Ising chain, with J₁, J₂, K, L and h

An infinite chain has spins σ = ±1. The energy is the sum over i of w = J₁σᵢ₋₁σᵢ + J₂σᵢ₋₂σᵢ + Kσᵢ₋₄σᵢ₋₂σᵢ + Lσᵢ₋₄σᵢ₋₃σᵢ₋₁σᵢ − hσᵢ. Bound the least energy per site, E₀, over all sequences, for (J₁, J₂, K, L, h) = (−3, 4, −5, 1, 1) and (2, 4, 5, 4, 11).

A sequence is a walk v → v′ on 16 states, the last four symbols, and w(x) is the cost of appending x. For any function u, u(v′) − u(v) telescopes, so E₀ ≥ min [w + u(v′) − u(v)] over all steps. Any cycle's mean cost is an upper bound, and the best u reaches the minimum mean cycle.

For (−3, 4, −5, 1, 1), no step is cheaper than appending + to −+−+, so E₀ ≥ −3 − 4 − 5 − 1 − 1 = −14. Let fₖ(v) = min [w + fₖ₋₁(v′)], with f₀ = 0, be the least cost of k steps from v.

v | w(+) | w(−) | f₁ | f₂ | f₃ | f₄ | f₅
++++ | −4 | 4 | −4 | −8 | −12 | −16 | −20
+++− | 0 | 0 | 0 | −2 | −8 | −14 | −26
++−+ | −2 | 2 | −2 | −8 | −12 | −16 | −20
++−− | 2 | −2 | −2 | −6 | −14 | −26 | −32
+−++ | −6 | 6 | −6 | −10 | −10 | −12 | −20
+−+− | 2 | −2 | −2 | −12 | −18 | −22 | −30
+−−+ | −4 | 4 | −4 | −10 | −22 | −24 | −28
+−−− | 4 | −4 | −4 | −12 | −24 | −30 | −42
−+++ | 4 | −4 | −4 | −4 | −6 | −12 | −18
−++− | 12 | −12 | −12 | −14 | −18 | −26 | −38
−+−+ | −14 | 14 | −14 | −20 | −24 | −24 | −26
−+−− | −6 | 6 | −6 | −10 | −16 | −28 | −30
−−++ | 6 | −6 | −6 | −18 | −20 | −24 | −32
−−+− | 10 | −10 | −10 | −16 | −20 | −26 | −38
−−−+ | −12 | 12 | −12 | −18 | −30 | −32 | −36
−−−− | −8 | 8 | −8 | −20 | −26 | −38 | −40

Cutting the walk into free pieces of k steps gives E₀ ≥ min fₖ/k = −14, −10, −10, −19/2, −42/5. Karp's algorithm finds the cycle (++−−−−), which gives E₀ ≤ −22/3, leaving gaps of 43%, 17%, 17%, 14%, 7.0%. Gaps are relative to the full range of the energy per site, from the minimum to the maximum mean cycle, 46/3. Take u = min [fₖ + (22/3)k] over k = 0 to 5. Then no excess Δ = w + u(v′) − u(v) + 22/3 is negative:

v | u | Δ(+) | Δ(−)
++++ | 0 | 10/3 | 34/3
+++− | 0 | 22/3 | 22/3
++−+ | 0 | 16/3 | 28/3
++−− | 0 | 28/3 | 0
+−++ | 0 | 4/3 | 26/3
+−+− | 0 | 8/3 | 16/3
+−−+ | 0 | 0 | 26/3
+−−− | −16/3 | 26/3 | 0
−+++ | 0 | 34/3 | 10/3
−++− | −14/3 | 24 | 0
−+−+ | −20/3 | 0 | 28
−+−− | 0 | 4/3 | 8
−−++ | −10/3 | 50/3 | 0
−−+− | −8/3 | 40/3 | 0
−−−+ | −8 | 0 | 74/3
−−−− | −26/3 | 0 | 46/3

Δ vanishes along −−−− → −−−+ → −−++ → −++− → ++−− → +−−− → −−−−, which repeats (++−−−−), so E₀ = (J₁ − J₂ + 3K − L + h)/3 = −22/3. No other cycle ties. A cheapest fault, …(++−−−−) ++−−−++−−−− (++−−−−)…, pays 26/3 on +−−− → −−−+. Now vary h ≥ 0 alone. As E₀ is concave, certificates at the crossings and limits (not shown) prove the whole table.

a ground state | E₀ | range
(++−−−−) | (h − 23)/3 | 0 ≤ h ≤ 7/2
(+) | −3 − h | h ≥ 7/2

For (2, 4, 5, 4, 11), no step is cheaper than appending + to ++−−, so E₀ ≥ −2 − 4 − 5 − 4 − 11 = −26.

v | w(+) | w(−) | f₁ | f₂ | f₃ | f₄ | f₅
++++ | 4 | −4 | −4 | −12 | −26 | −44 | −50
+++− | −8 | 8 | −8 | −22 | −40 | −46 | −60
++−+ | −14 | 14 | −14 | −18 | −32 | −36 | −48
++−− | −26 | 26 | −26 | −48 | −54 | −68 | −72
+−++ | −4 | 4 | −4 | −18 | −22 | −34 | −44
+−+− | 0 | 0 | 0 | −12 | −30 | −36 | −50
+−−+ | −22 | 22 | −22 | −28 | −42 | −46 | −54
+−−− | −18 | 18 | −18 | −22 | −32 | −44 | −48
−+++ | −14 | 14 | −14 | −18 | −26 | −40 | −58
−++− | −10 | 10 | −10 | −24 | −38 | −44 | −58
−+−+ | −12 | 12 | −12 | −16 | −30 | −34 | −46
−+−− | −8 | 8 | −8 | −30 | −36 | −50 | −54
−−++ | −6 | 6 | −6 | −20 | −24 | −32 | −46
−−+− | −18 | 18 | −18 | −30 | −34 | −48 | −52
−−−+ | −4 | 4 | −4 | −14 | −26 | −30 | −44
−−−− | −16 | 16 | −16 | −20 | −30 | −42 | −46

So E₀ ≥ min fₖ/k = −26, −24, −18, −17, −72/5. Karp's algorithm finds the cycle (++++−−), which gives E₀ ≤ −32/3, leaving gaps of 58%, 50%, 28%, 24%, 14%. Gaps are relative to the full range, 80/3. Take u = min [fₖ + (32/3)k] over k = 0 to 5. Then no excess Δ = w + u(v′) − u(v) + 32/3 is negative:

v | u | Δ(+) | Δ(−)
++++ | −4/3 | 44/3 | 0
+++− | −8 | 22/3 | 0
++−+ | −10/3 | 0 | 28
++−− | −80/3 | 0 | 56
+−++ | 0 | 2 | 26/3
+−+− | 0 | 28/3 | 2
+−−+ | −34/3 | 0 | 106/3
+−−− | −22/3 | 0 | 92/3
−+++ | −14/3 | 0 | 64/3
−++− | −6 | 10/3 | 0
−+−+ | −4/3 | 0 | 24
−+−− | −26/3 | 0 | 20
−−++ | 0 | 0 | 32/3
−−+− | −26/3 | 0 | 86/3
−−−+ | 0 | 20/3 | 6
−−−− | −16/3 | 0 | 80/3

Δ vanishes along ++−− → +−−+ → −−++ → −+++ → ++++ → +++− → ++−−, which repeats (++++−−), so E₀ = (J₁ − J₂ − 3K − L − h)/3 = −32/3. No other cycle ties. A cheapest fault, …(++++−−) ++++−++++−− (++++−−)…, pays 22/3 on +++− → ++−+ and 2 on +−++ → −+++, or 28/3 in all. Now vary h ≥ 0 alone.

a ground state | E₀ | range
(++−−) | −8 | 0 ≤ h ≤ 3
(++++−−) | (−21 − h)/3 | 3 ≤ h ≤ 18
(++++−) | (−11 − 3h)/5 | 18 ≤ h ≤ 43
(+) | 15 − h | h ≥ 43